A ring of 17 squares around 1/4 of a flux quantum

A B C D E
F ○ ○ ○ G
H ○ I J K
L M N · ·
O P Q · ·

A flux f = 1/4 threads the hole ○, and the lettered unit squares are field-free, with Neumann walls. Bound the lowest eigenvalue λ₁ of the continuum magnetic Laplacian.

Bounds, including those on the difference between two levels, are rounded outwards (lower ones down, upper ones up). Gaps and that difference come from the printed bounds.

For an upper bound, let ψ have constant modulus, and let its phase change only across the strips from the hole to the outside: B, C, D, F, G, H and J of length 1; MP of length 2; IJK and INQ of length 3. They cross at right angles in I and J, and add like resistors, to Σ1/length = 49/6, so λ₁ ≤ (π/2)²/(17×49/6) ≤ 0.0178.

From below, split ψ into its means on the squares and a remainder, which costs at least π². That gives 1/λ₁ ≤ 1/a + 1/π², where a is the lowest level of the squares' graph Laplacian, with the phase π/2 on LM and OP. Less 0.0107, that matrix has these Gaussian pivots:

square | neighbours | diagonal | pivot
A | B F | 1.9893 | 1.989
B | A C | 1.9893 | 1.487
C | B D | 1.9893 | 1.317
D | C E | 1.9893 | 1.230
E | D G | 1.9893 | 1.176
F | A H | 1.9893 | 1.139
G | E K | 1.9893 | 1.111
H | F L | 1.9893 | 1.090
I | J N | 1.9893 | 1.989
J | I K | 1.9893 | 1.487
K | G J | 1.9893 | 0.399
L | H M O | 2.9893 | 2.030
M | L N P | 2.9893 | 2.497
N | I M Q | 2.9893 | 1.622
O | L P | 1.9893 | 1.373
P | M O Q | 2.9893 | 1.357
Q | N P | 1.9893 | 0.00086

All 17 are positive, so a > 0.0107 and λ₁ ≥ 0.0106. On Crouzeix–Raviart triangles of diameter h:

h | edges | Liu's bound | linear Ritz | gap/Ritz | time
1 | 117 | 0.0118 | 0.0145 | 19% | 20 ms
1/2 | 438 | 0.0125 | 0.0136 | 8.1% | 40 ms
1/4 | 1692 | 0.01277 | 0.01318 | 3.1% | 70 ms
1/8 | 6648 | 0.01289 | 0.01306 | 1.3% | 0.3 s

Given Liu's bound on a higher level, Lehmann–Goerisch with quartic elements encloses two.

f | graph bound | given | λ₁ | λ₂ | strips' bound
1/16 | 0.000678 | λ₃ ≥ 0.262 | 0.0008215 to 0.0008216 | 0.1711 to 0.1712 | 3π²/26656 ≤ 0.00112
1/8 | 0.00270 | λ₃ ≥ 0.28 | 0.003278 to 0.003279 | 0.1561 to 0.1562 | 3π²/6664 ≤ 0.00445
1/4 | 0.0106 | λ₃ ≥ 0.327 | 0.01296 to 0.01297 | 0.1204 to 0.1205 | 3π²/1666 ≤ 0.0178
3/8 | 0.0234 | λ₃ ≥ 0.372 | 0.02822 to 0.02823 | 0.08774 to 0.08775 | 27π²/6664 ≤ 0.0400
7/16 | 0.0305 | λ₃ ≥ 0.388 | 0.03655 to 0.03656 | 0.07492 to 0.07493 | 3π²/544 ≤ 0.0545
1/2 | 0.0345 | λ₃ ≥ 0.394 | 0.04105 to 0.04106 | 0.06891 to 0.06893 | 6π²/833 ≤ 0.0711

At f = 1/2 they avoid crossing by 0.0278 to 0.0279, and the lower quartic state has these probabilities, in percent and uncertified:

 2.6  1.1  0.1  0.3  1.2
 4.5    ○    ○    ○  2.6
 7.1    ○  8.5  6.5  4.5
 9.4 10.0  9.8    ·    ·
10.5 10.6 10.7    ·    ·